Stability against breakup of an exciton on a neutral donor with hole mass 2 and electron masses 1.5 and 1 in a plane

Four point charges move in a continuous plane, with H = Σ pᵢ²/2mᵢ + Σᵢ<ⱼ qᵢqⱼ/rᵢⱼ and ħ = 1. Particles 1 to 4 have charges +1, +1, −1, −1 and masses ∞, 2, 1.5, 1. E is the bottom of the spectrum. Labels such as 13 name groups of particles. Is there a bound state, and by how much?

All bounds are rounded outwards (lower ones down, upper ones up), with T and the required −V rounded up. Percentages come from the printed numbers and, except the first trial function's, are rounded down.

By the HVZ theorem the continuum starts at the lowest breakup into two fragments. A trial energy proves binding only against lower bounds on those. A fragment with no attraction counts as 0, and a pair with attraction −g/r and ν = 1/mᵢ + 1/mⱼ has −2g²/ν. Triples are bounded below by a verified local energy (Barta) or by their pairs. Upper bounds come from Gaussians or from their own breakups. Rounded outwards:
13: g = 1, ν = 2/3, energy −3
14: g = 1, ν = 1, energy −2
23: g = 1, ν = 7/6, energy [−1.7143, −1.7142]
24: g = 1, ν = 1.5, energy [−1.3334, −1.3333]
123: [−3.0427, −3.0283], at least 0.94% below its pair 13
124: [−2.0811, −2.0655], at least 3.2% below its pair 14
134: [−3.0434, −3.0247], at least 0.82% below its pair 13
234: [−1.7717, −1.7596], at least 2.6% below its pair 23

The breakups are:
fragments | their charges | energy
13 + 24 | 0, 0 | [−4.3334, −4.3333]
14 + 23 | 0, 0 | [−3.7143, −3.7142]
123 + 4 | +1, −1 | [−3.0427, −3.0283]
134 + 2 | −1, +1 | [−3.0434, −3.0247]
124 + 3 | +1, −1 | [−2.0811, −2.0655]
234 + 1 | −1, +1 | [−1.7717, −1.7596]
12 + 34 | +2, −2 | 0
The lowest is 13 + 24.

A first trial function is exp(−Σ aᵢⱼrᵢⱼ²), with a₁₃ = 3.5, a₁₄ = 0.011, a₂₃ = 0.0078, a₂₄ = 0.69 and the rest zero. Its kinetic energy is Σaν ≈ (3.5 × 2/3 + 0.011 × 1 + 0.0078 × 7/6 + 0.69 × 1.5) ≈ 3.39. Each ⟨1/r⟩ is √(2π/Ω), where Ω is the pair's resistance in a network of conductances aᵢⱼ: Ω₁₂ = 53.73, Ω₁₃ = 0.2853, Ω₁₄ = 53.49, Ω₂₃ = 53.78, Ω₂₄ = 1.440, Ω₃₄ = 53.54. The potential energy is 0.3420 − 4.693 − 0.3427 − 0.3418 − 2.089 + 0.3426 ≈ −6.78. The total, about −3.39, is 22% short of −4.3334.

Sums of such Gaussians, with every aᵢⱼ locally optimized as a random search adds terms, under a growing cap on their widths, give in ball arithmetic the upper bounds U. Margins are relative, and rounded down.
Gaussians | U | margin below −4.3334 | seconds
1 | −3.39 | −21.8% | 0.05
3 | −4.09 | −5.62% | 0.2
8 | −4.29 | −1.01% | 0.4
20 | −4.5334 | 4.61% | 0.8
60 | −4.5851 | 5.80% | 1.7
200 | −4.5914 | 5.95% | 6.5

U first passes −4.3334 with 20 Gaussians. The system is bound, by at least 0.258. A separate splitting of H into triples gives E ≥ −5.537, so the binding energy is at most 1.21.

In the last trial state (⟨1/r⟩ is rounded so as to raise the energy, and ⟨r⟩ is uncertified):
pairs | qᵢqⱼ | ⟨1/r⟩ | ⟨r⟩ | ⟨r⟩ of the pair alone
12 | +1 | 1.7393 | 0.846 | –
13 | −1 | 5.1957 | 0.407 | 0.333
14 | −1 | 2.6037 | 0.800 | 0.500
23 | −1 | 2.3369 | 0.832 | 0.583
24 | −1 | 2.5130 | 0.764 | 0.750
34 | +1 | 1.7276 | 0.940 | –
Its potential energy is thus V ≤ −9.1824, and its kinetic energy is found to be T ≤ 1.3854/m₂ + 3.8212/m₃ + 1.3514/m₄. For other masses the same state, best dilated, gives E ≤ −V²/(4T). That proves binding if it's below each breakup whose fragments don't have opposite charges, since a 1/r tail binds any that do. For example:
change | T | E ≤ | those breakups ≥ | verdict
m₂ × 0.5 | 5.2843 | −3.989 | −4.000 (13 + 24) | undecided
m₂ × 0.9 | 4.6686 | −4.515 | −4.286 (13 + 24) | bound
m₂ × 1.1 | 4.5286 | −4.654 | −4.375 (13 + 24) | bound
m₂ × 2 | 4.2453 | −4.965 | −4.600 (13 + 24) | bound
m₃ × 0.5 | 7.1391 | −2.952 | −3.091 (14 + 23) | undecided
m₃ × 0.9 | 4.8747 | −4.324 | −4.034 (13 + 24) | bound
m₃ × 1.1 | 4.3600 | −4.834 | −4.634 (13 + 24) | bound
m₃ × 2 | 3.3179 | −6.353 | −7.334 (13 + 24) | undecided
m₄ × 0.5 | 5.9430 | −3.546 | −3.800 (13 + 24) | undecided
m₄ × 0.9 | 4.7418 | −4.445 | −4.242 (13 + 24) | bound
m₄ × 1.1 | 4.4688 | −4.716 | −4.420 (13 + 24) | bound
m₄ × 2 | 3.9159 | −5.382 | −5.715 (14 + 23) | undecided
At the original masses it's enough that −V ≥ 8.9213 > √(4 × 4.5916 × 4.3334). The repulsions add up to at most 3.467 and can only raise thresholds, so they could all be 7.5% stronger.